Casimir bounds for spins 2 on a square bipyramid

All 6 sites have spin s = 2. H = Σ J Sᵢ·Sⱼ over 12 bonds:
J = 3 on 1–2, 1–4, 2–3, 3–4
J = 1 on 1–5, 1–6, 2–5, 2–6, 3–5, 3–6, 4–5, 4–6
Bound E₀, the lowest of its 15,625 energies, by splitting H into solvable pieces.

Bounds are rounded outwards (lower ones down, upper ones up). Gaps come from the printed bounds.

If H is a sum of pieces, E₀ is at least the sum of their lowest eigenvalues. S(A) sums the spins on the sites A, so S(A)² = Σ s(s+1) + 2Σ Sᵢ·Sⱼ. Two such spins of sizes a and b, coupled to c (written a ⊗ b → c), have S(A)·S(B) = [c(c+1) − a(a+1) − b(b+1)]/2. Images are under the 16 symmetries generated by (2 4), (5 6) and (1 2)(3 4).

Minimizing each bond, E₀ ≥ −4×3×2×(2 + 1) − 8×2×(2 + 1) = −120. That would need S₁·S(2,4,5,6) = −4×6 = −24, below its minimum −18.

A star is a site with some of its neighbours. A linear program shares the couplings among stars:
  S₁·S(2,4,5,6) ≥ −2×(8 + 1) = −18; likewise S₂·S(1,3,5,6), S₃·S(2,4,5,6) and S₄·S(1,3,5,6)
  0.5 S₁·S(2,4) ≥ −0.5×2×(4 + 1) = −5; likewise S₂·S(1,3), S₃·S(2,4) and S₄·S(1,3)
Pairs in several pieces get their full J: 2×1 + 2×0.5 = 3 on 1–2 (and pairs equivalent by symmetry). So E₀ ≥ −4×18 − 4×5 = −92. No weights do better: ⟨Sᵢ·Sⱼ⟩ = −5 on 1–2, 1–4, 2–3, 3–4; −4 on 1–5, 1–6, 2–5, 2–6, 3–5, 3–6, 4–5, 4–6 obeys all such inequalities at this energy. But it makes S(1,2,5)² = 18 + 2×(−5 − 2×4) = −8, below its minimum 0.

Adding triangles:
  S₁·S(2,4) ≥ −2×(4 + 1) = −10; likewise S₂·S(1,3), S₃·S(2,4) and S₄·S(1,3)
  0.25 S(1,2,5)² ≥ 0 [8 images]
Pairs in several pieces get their full J: 2×1 + 2×0.5 = 3 on 1–2; 2×0.5 = 1 on 1–5 (and pairs equivalent by symmetry). Subtract the squares' s(s+1) terms, 6×6 = 36. So E₀ ≥ −4×10 − 36 = −76. Bicliques such as S(1,3)·S(2,4,5,6) gain nothing.

S(A)², S(B)² and S(A)·S(B) commute, so mixed pieces are solvable too, bonded or not:
  S(5,6)·S(1,2,3,4) + 1.5 S(1,2,3,4)² is least at 4 ⊗ 1 → 3: (−5) + 1.5×2 = −2
  −3 S₁·S₃ ≥ −3×2×2 = −12; likewise S₂·S₄
Pairs in several pieces get their full J: 3 − 3 = 0 on 1–3 (and pairs equivalent by symmetry). Subtract the squares' s(s+1) terms, 6×6 = 36. So E₀ ≥ −2 − 2×12 − 36 = −62.

Any state's mean energy bounds E₀ from above. A collinear state with 2, 4 down frustrates 1–5, 1–6, 3–5, 3–6 and gives −4×12 − 4×4 + 4×4 = −48. In a coupled state Sᵢ acts as gᵢS(A) (projection theorem), with g = 1 at first. Joining A to B adds the energy K times the product S(A)·S(B), where K = Σ J gᵢgⱼ over the bonds between them:
  Align S(1,3) to 4: g = 1/2.
  Align S(2,4) to 4: g = 1/2.
  Align S(5,6) to 4: g = 1/2.
  S(1,3) with S(2,4), 4 ⊗ 4 → 1: product (2 − 20 − 20)/2 = −19, K = 4×3×(1/2)×(1/2) = 3, energy −57; g scales by 1/2 and 1/2.
  S(1,2,3,4) with S(5,6), 1 ⊗ 4 → 3: product (12 − 2 − 20)/2 = −5, K = 8×1×(1/4)×(1/2) = 1, energy −5.
So E₀ ≤ −57 − 5 = −62, with S = 3.

method | certified E₀ | relative gap to −62.000
12 bonds | ≥ −120.000 | 94%
+ 66 stars | ≥ −92.000 | 48%
+ 8 triangles | ≥ −76.000 | 23%
+ 30 bicliques | ≥ −76.000 | 23%
3 pieces as above | ≥ −62.000 | 0
SDP, ⟨O†O⟩ ≥ 0 for O linear in the spins (4 moments, <0.1 s) | ≥ −76.001 | 23%
SDP, O quadratic (24 moments, <0.1 s) | ≥ −62.080 | 0.13%
collinear | ≤ −48.000 | 23%
coupled | ≤ −62.000 | 0

The bounds meet: E₀ = −62 exactly, and the coupled state minimizes every piece of the last split at once.